Two-orbital bosons with pair exchange on the ABB chain at filling 1

Each site of the infinite ABB chain (the pattern A, B, B repeats) holds any number of bosons a and b, with n = n_a + n_b. An A site (1/3 of all) has 2 AB bonds, and a B site has 1 AB bond and 1 BB bond.
H = −Σ_AB K_ij − 3 Σ_BB K_ij + Σ u_i, with K_ij = a_i†a_j + b_i†b_j + h.c. and u = (15/2)n(n − 1) − (3/2)(a†² + b†²)(a² + b²), to which B sites add −4n.
Bound e, the lowest energy per site at mean density ⟨n⟩ = 1.

Bounds and percentage ranges are rounded outwards (lower ends down, upper ends up). Gaps and other percentages come from the printed numbers.

Anderson's bound writes H as a sum of overlapping cluster Hamiltonians h, each at least its lowest level. A chemical potential handles the density: replacing u by v = u − 1.6n shifts e by −1.6. Each h conserves N = Σ n, so small N can be diagonalized (levels at or near the minimum are rounded down, to certified floors). For the tail of large N, h is bounded by a sum of one-site floors, since ±K_ij ≤ n_i + n_j, and (a†² + b†²)(a² + b²) ≤ n² gives u ≥ −(15/2)n + 6n² before the shift on B.
An AB bond, from A to B, has h = −K₁₂ + ½v₁ + ¼v₂. For N = 0…3 the lowest levels are 0, −2.144, −3.2621, −2.414. For whole n the floor is 3n² − 5.55n ≥ 3n − 5.55 on A and 1.5n² − 4.275n ≥ 3n − 8.55 on B, so h ≥ 3N − 14.1, which is at least −2.1 from N = 4 on.
A BB bond has h = −3K₁₂ + ¾(v₁ + v₂). For N = 0…4 the lowest levels are 0, −7.2, −11.9091, −11.85, −8.714. For whole n the floor is 4.5n² − 12.825n ≥ 10n − 27.975 on each end, so h ≥ 10N − 55.95, which is at least −5.95 from N = 5 on.
So e ≥ 1.6 + 2/3 × (−3.2621) + 1/3 × (−11.9091) ≥ −4.545.

For the star of bonds around a B site, let h be 0.72u − 0.16n at the centre, plus 0.5u + 0.07n − K for its AB neighbour, plus 0.28u + 0.3n − 1.5K for its BB neighbour. For N = 0…5 the lowest levels are 0, −3.995, −5.79, −6.0665, −5.141, −2.411. For whole n the floor is 4.32n² − 10.94n ≥ 4.5n − 13.6 on the centre, 3n² − 4.68n ≥ 4.5n − 6.36 on one tip and 1.68n² − 4.42n ≥ 4.5n − 11.64 on one tip, so h ≥ 4.5N − 31.6, which is at least −4.6 from N = 6 on. The stars add up to H with u replaced by u + 0.14n, so e ≥ −0.14 + 2/3 × (−6.0665) ≥ −4.185.

Trial states bound e from above. The best Gutzwiller product of one-site states that was found has probabilities P(0), P(1), … ≈ 0.289, 0.681, 0.030, <0.001, … with a condensate amplitude of 0.64 on A, and 0.095, 0.690, 0.207, 0.008, <0.001, … with a condensate amplitude of 0.84 on B. From its unrounded amplitudes, on-site energy −1.284 and hopping −2.126 give e ≤ −3.410. Products of clusters of 2 and 1 sites, holding all the BB bonds, give −3.794. Matrix-product states of bond dimension 2, 4 and 8 give −3.716, −3.938 and −3.973.

In the table, a cluster's bonds first have equal weights within a class, each with its share of its ends. Then each u, n and bond gets its own weight. The chemical potential is optimized for every entry. Sectors up to the listed N (lower for a row's smaller clusters) are certified one by one, on symmetric states, which hold the lowest level by Perron–Frobenius. Gaps from the reweighted bounds to −3.973 are relative to T = 2.30, the size of the hopping energy in the matrix-product state.
clusters | sites | N ≤ | states in the largest sector | e ≥ (equal) | e ≥ (reweighted) | gap | seconds
bonds | 2, 2 | 18 | 1330 | −4.543 | −4.462 | 21% | 1
stars | 3, 3 | 8 | 1287 | −4.249 | −4.185 | 9.2% | 1
pairs of adjacent bonds of one class + BB bonds | 3, 2 | 8 | 671 | −4.329 | −4.301 | 14% | 0.4
4 consecutive sites | 4, 4 | 10 | 19448 | −4.146 | −4.060 | 3.8% | 8

Once averaged over the lattice's symmetries, a state has the same ⟨n⟩, ⟨u⟩ and ⟨K⟩ throughout each class, and reweighting exploits that. The optimum of the equally weighted 4 consecutive sites has these uncertified averages:
part | averages | its best share of the class's u or K
α: 2 A sites of degree 1 | ⟨n⟩ = 0.88, ⟨u⟩ = 0.24 | 0.96
β: 2 B sites of degree 2 | ⟨n⟩ = 1.12, ⟨u⟩ = −2.34 | 0.99
2 AB bonds α–β | ⟨K⟩ = 1.20 | 0.97
1 BB bond β–β | ⟨K⟩ = 1.78 | 0.99
γ: 1 B site of degree 1 | ⟨n⟩ = 1.15, ⟨u⟩ = −2.95 | <0.01
δ: 1 A site of degree 2 | ⟨n⟩ = 0.76, ⟨u⟩ = 0.20 | 0.04
ε: 1 B site of degree 2 | ⟨n⟩ = 1.05, ⟨u⟩ = −2.64 | 0.01
ζ: 1 B site of degree 1 | ⟨n⟩ = 1.04, ⟨u⟩ = −2.75 | <0.01
1 AB bond γ–δ | ⟨K⟩ = 1.37 | 0.01
1 AB bond δ–ε | ⟨K⟩ = 0.82 | 0.02
1 BB bond ε–ζ | ⟨K⟩ = 1.75 | 0.01
After reweighting, and leaving out any cluster whose bonds get almost no weight, ⟨u⟩ = 0.21 on A sites, ⟨u⟩ = −2.46 on B sites, ⟨K⟩ = 1.13 on AB bonds and ⟨K⟩ = 1.74 on BB bonds. Leaving the weights of n, of u or of the bonds unoptimized gives −4.067, −4.102 or −4.101. With all weights free, also making equivalent sites agree on every P(n) up to n = 4 adds nothing visible. Thus −4.060 ≤ e ≤ −3.973, and the Gutzwiller bound is too high by 24% to 29% of T.

With the hopping scaled by s, using reweighted stars:
s | e ≥ | Gutzwiller e ≤
1/4 | −2.771 | −2.666
1/2 | −3.083 | −2.674
3/4 | −3.572 | −2.940
5/4 | −4.877 | −3.985
3/2 | −5.618 | −4.627
2 | −7.189 | −6.033
As e is concave in s, the true hopping energy at s = 1 is at least (−7.189 + 3.973)/1 = −3.216 and at most (−3.973 + 3.083)/0.5 = −1.78.